A four-state model of the electric field gradient at Li in methyllithium, bounded by hand

Methyllithium, H₃CLi, has C–Li in that order along the threefold axis z, and one H in the yz plane. It has C–H = 1.11 Å, C–Li = 1.97 Å and ∠HCLi = 113°. Take the Coulomb Hamiltonian Ĥ of 8 electrons (4 more are frozen) in 8 orbitals: 3a₁² 1e⁴ 4a₁² of Hartree–Fock (RHF) in cc-pVDZ, and the span of their 4 most occupied MP2 natural virtuals. A is the electric field gradient at Li, Σq(3z² − r²)/r⁵ over all other charges q, about that nucleus (in a.u.).

Keep only the RHF determinant Φ and the normalized parts 1e 4a₁ → 5a₁ 2e of ĤΦ, 4a₁ → 5a₁ of AΦ and 1e² → 2e² of ĤΦ. In that order, rounding defines a finite model. With rows separated by semicolons, the energy above Φ's, in 0.01 Eh, is
H = [0, 17, 0, 19; 17, 156, −3, 17; 0, −3, 63, 0; 19, 17, 0, 164],
and A = −0.04378 + 0.001B, with
B = [0, 0, 19, 0; 0, 17, 23, 0; 19, 23, 23, 0; 0, 0, 0, −13].
Enclose ⟨B⟩ in the lowest eigenvector ψ of H, whose eigenvalue is E₀. Bounds are rounded outwards.

The bounds on s² and 2sΔ, and the second proof's energy U, are rounded up before they are used. Widths and the percentage come from the printed numbers.

Without its first row and column, H has Gershgorin discs that start at 156 − 3 − 17 = 136, 63 − 3 = 60 and 164 − 17 = 147. By interlacing, its second eigenvalue is at least β = 60. The discs of B give −19 ≤ B ≤ 65. A trial vector with mean energy U and variance σ² is within an angle of ψ whose sine s obeys s² ≤ σ²/(σ² + (β − U)²). If B has mean b and variance Δ² in it, splitting ψ along and across it gives b − 2sΔ − s²(b + 19) ≤ ⟨B⟩ ≤ b + 2sΔ + s²(65 − b).

Φ itself has U = b = 0, σ² = 17² + 19² = 650 and Δ² = 19² = 361. So s² ≤ 650/(650 + 60²) ≈ 0.153, 2sΔ ≤ 14.9, and ⟨B⟩ lies in [−18, 25].

First-order perturbation theory gives (1, −17/156, 0/63, −19/164), and 20 times that rounds to v = (20, −2, 0, −2). Then v·v = 408, Hv = (−72, −6, 6, 18) and Bv = (0, −34, 334, 26), so U = −1464/408 ≈ −3.588235, σ² = 5580/408 − U² ≈ 0.80104, b = 16/408 ≈ 0.039 and Δ² = 113388/408 − b² ≈ 277.9. So s² ≤ 0.80104/(0.80104 + 63.588²) ≈ 0.000199, 2sΔ ≤ 0.471, and ⟨B⟩ lies in [−0.44, 0.53].

Correcting each entry but the first by its residual over H_ii − U gives (20, −2 + 13.2/159.6, −6/66.6, −2 − 10.8/167.6), and 25 times that rounds to v = (500, −48, −2, −52). Then v·v = 255012, Hv = (−1804, 134, 18, 156) and Bv = (−38, −862, 8350, 676), so U = −916580/255012 ≈ −3.5942622, σ² = 3297032/255012 − U² ≈ 0.010208, b = −29476/255012 ≈ −0.116 and Δ² = 70923964/255012 − b² ≈ 278.1. So s² ≤ 0.010208/(0.010208 + 63.594²) ≈ 2.53×10⁻⁶, 2sΔ ≤ 0.0531, and ⟨B⟩ lies in [−0.17, −0.06].

A second proof needs no gap. If H + λB − L is positive, its mean in ψ gives λ⟨B⟩ ≥ L − E₀ ≥ L − U, with U = −3.59426 from the last v. Each L is just under the lowest eigenvalue of H + λB, found numerically, at the best of 12 round λ of each sign. For λ = 0.005 and L = −3.59506 that matrix is [3.59506, 17, 0.095, 19; 17, 159.68006, −2.885, 17; 0.095, −2.885, 66.71006, 0; 19, 17, 0, 167.53006]. Eliminating from the last row up, exactly but shown rounded, leaves [1.440223, 15.071988, 0.095; 15.071988, 157.954996, −2.885; 0.095, −2.885, 66.71006], then [1.440088, 15.076096; 15.076096, 157.830229], and finally 1.440088 − 15.076096²/157.830229 ≈ 4×10⁻⁶. All pivots are positive, so ⟨B⟩ ≥ (−3.59506 + 3.59426)/0.005 = −0.16.

For λ = −0.005 and L = −3.5938 that matrix is [3.5938, 17, −0.095, 19; 17, 159.5088, −3.115, 17; −0.095, −3.115, 66.4788, 0; 19, 17, 0, 167.6588]. Eliminating from the last row up, exactly but shown rounded, leaves [1.440617, 15.073468, −0.095; 15.073468, 157.785061, −3.115; −0.095, −3.115, 66.4788], then [1.440482, 15.069017; 15.069017, 157.639101], and finally 1.440482 − 15.069017²/157.639101 ≈ 6×10⁻⁶. All pivots are positive, so ⟨B⟩ ≤ (−3.5938 + 3.59426)/(−0.005) = −0.092.

The second proof's interval is 1.6 times narrower than the first proof's best. Together they put ⟨B⟩ in [−0.16, −0.092], and this model's ⟨A⟩ in [−0.04394, −0.043872] a.u. Diagonalization (uncertified) gives E₀ = −3.59432, a second eigenvalue of 62.9 against β = 60, and ⟨B⟩ = −0.126, of whose size the width is 54%. With all ¹A′ states of these orbitals, ⟨A⟩ would be −0.0434; the bounds cover neither the truncation nor the rounding.